Casimir inequalities for a spin-1 Heisenberg strip with four sites and one hexagon per cell

Each cell n ∈ ℤ has spins aₙ, bₙ, cₙ and dₙ of length 1 (ħ = 1), and

H = Σₙ [aₙ·bₙ + aₙ·cₙ + dₙ·bₙ₊₁ + bₙ·aₙ₊₁ + cₙ·dₙ].

Bound the ground-state energy per cell, e, in exact rationals by adding angular momenta.

Bounds and percentage ranges are rounded outwards (lower ends down, upper ends up), but a fraction's decimal after ≈ is rounded to the nearest. The gap and percentages come from the printed bounds.

Averaged over n, let x = ⟨aₙ·bₙ⟩, y = ⟨aₙ·cₙ + dₙ·bₙ₊₁⟩/2, z = ⟨bₙ·aₙ₊₁⟩ and u = ⟨cₙ·dₙ⟩, so that e = x + 2y + z + u. A block here is two groups of spins, with one coupling inside each and one between them. The pairs in a group of total length A add up to [A(A + 1) − Σs(s + 1)]/2, and groups of lengths A ≥ B have a scalar product in [−B(A + 1), AB]. A block's lowest level, averaged over its images under the lattice's symmetries, is a linear inequality on the means, and a linear program combines these.

Single bonds give x ≥ −2, y ≥ −2, z ≥ −2 and u ≥ −2, so e ≥ −2 − 4 − 2 − 2 = −10.

Blocks of three spins:
- a₁·(b₁ + c₁) ≥ −1×(2 + 1), so x + y ≥ −3 (the last optimum had −4).
- b₁·(a₁ + a₂) ≥ −1×(2 + 1), so x + z ≥ −3 (was −4).
- a₂·(b₁ + c₂) ≥ −1×(2 + 1), so y + z ≥ −3 (was −4).
- c₁·(a₁ + d₁) ≥ −1×(2 + 1), so y + u ≥ −3 (was −4).
Then e = (1/2)(x + y) + (1/2)(x + z) + (1/2)(y + z) + (y + u) ≥ −3/2 − 3/2 − 3/2 − 3 = −15/2 = −7.5. An optimal point is x = −3/2, y = −3/2, z = −3/2, u = −3/2.

Blocks of four spins:
- a₂·(b₁ + b₂ + c₂) ≥ −1×(3 + 1), so x + y + z ≥ −4 (was −9/2).
Then e = (x + y + z) + (y + u) ≥ −4 − 3 = −7. An optimal point is x = −1, y = −1, z = −2, u = −2. Such blocks of five or six gain nothing in x, y, z and u alone.

All two-group blocks of up to six among seven consecutive spins (ordered a₁, b₁, c₁, d₁, a₂, …), with 15 unknowns, stay at −7.

From above, take products of blocks in which two groups at full length are coupled to their least total spin. The projection theorem gives the moments, and a bond between blocks has their product. Periods of 1 and 2 cells were searched.
- Single spins, repeated every cell: point a₁, d₁ up and b₁, c₁ down. Then x = −1, y = −1, z = −1 and u = −1, so e ≤ −5.
- Pairs: nothing lower was found.
- Up to five spins, repeated every two cells: couple a₁ + d₁ (spin 2) with c₁ to total spin 1, pointing up, so that, for example, ⟨a₁·c₁⟩ = −3/2, ⟨aᶻ₁⟩ = 3/4 and ⟨cᶻ₁⟩ = −1/2; couple b₁ + b₂ + c₂ (spin 3) with a₂ to total spin 2, pointing down, so that, for example, ⟨b₁·a₂⟩ = −4/3, ⟨bᶻ₁⟩ = −8/9 and ⟨aᶻ₂⟩ = 2/3; point d₂ up. Then x = (−2/3 − 4/3)/2 = −1, y = (−3/2 − 4/3 − 2/3 − 8/9)/4 = −79/72, z = (−4/3 − 2/3)/2 = −1 and u = (−3/2 − 8/9)/2 = −43/36, so e ≤ −97/18 ≈ −5.3889.

Numerically, locally translation-invariant density matrices on 7 spins certify e ≥ −6.788 (0.3 s for the best cluster tried), and a matrix-product state of bond dimension 32 certifies e ≤ −6.409 (1 s). The gap between the rational bounds −7 and −97/18 is 1.61, about 25% of |e| ≈ 6.409. By the numerical bounds, the rational lower bound's own error is 13 to 37% of that gap.

The matrix-product state has x = −1.200, y = −1.291, z = −1.159 and u = −1.468 (uncertified). Its excess over −7, which includes its own error, is the sum of each inequality's slack times its multiplier:

inequality | slack | multiplier | product
x + y + z ≥ −4 | 0.350 | 1 | 0.350
y + u ≥ −3 | 0.241 | 1 | 0.241

These products, from the rounded means, add up to 0.591.

With coupling J on the u bonds, e = x + 2y + z + Ju. The inequalities above give:

J | optimal x, y, z, u | e ≥
0 to 1 | −1, −2, −1, −1 | −6 − J
1 to 4 | −1, −1, −2, −2 | −5 − 2J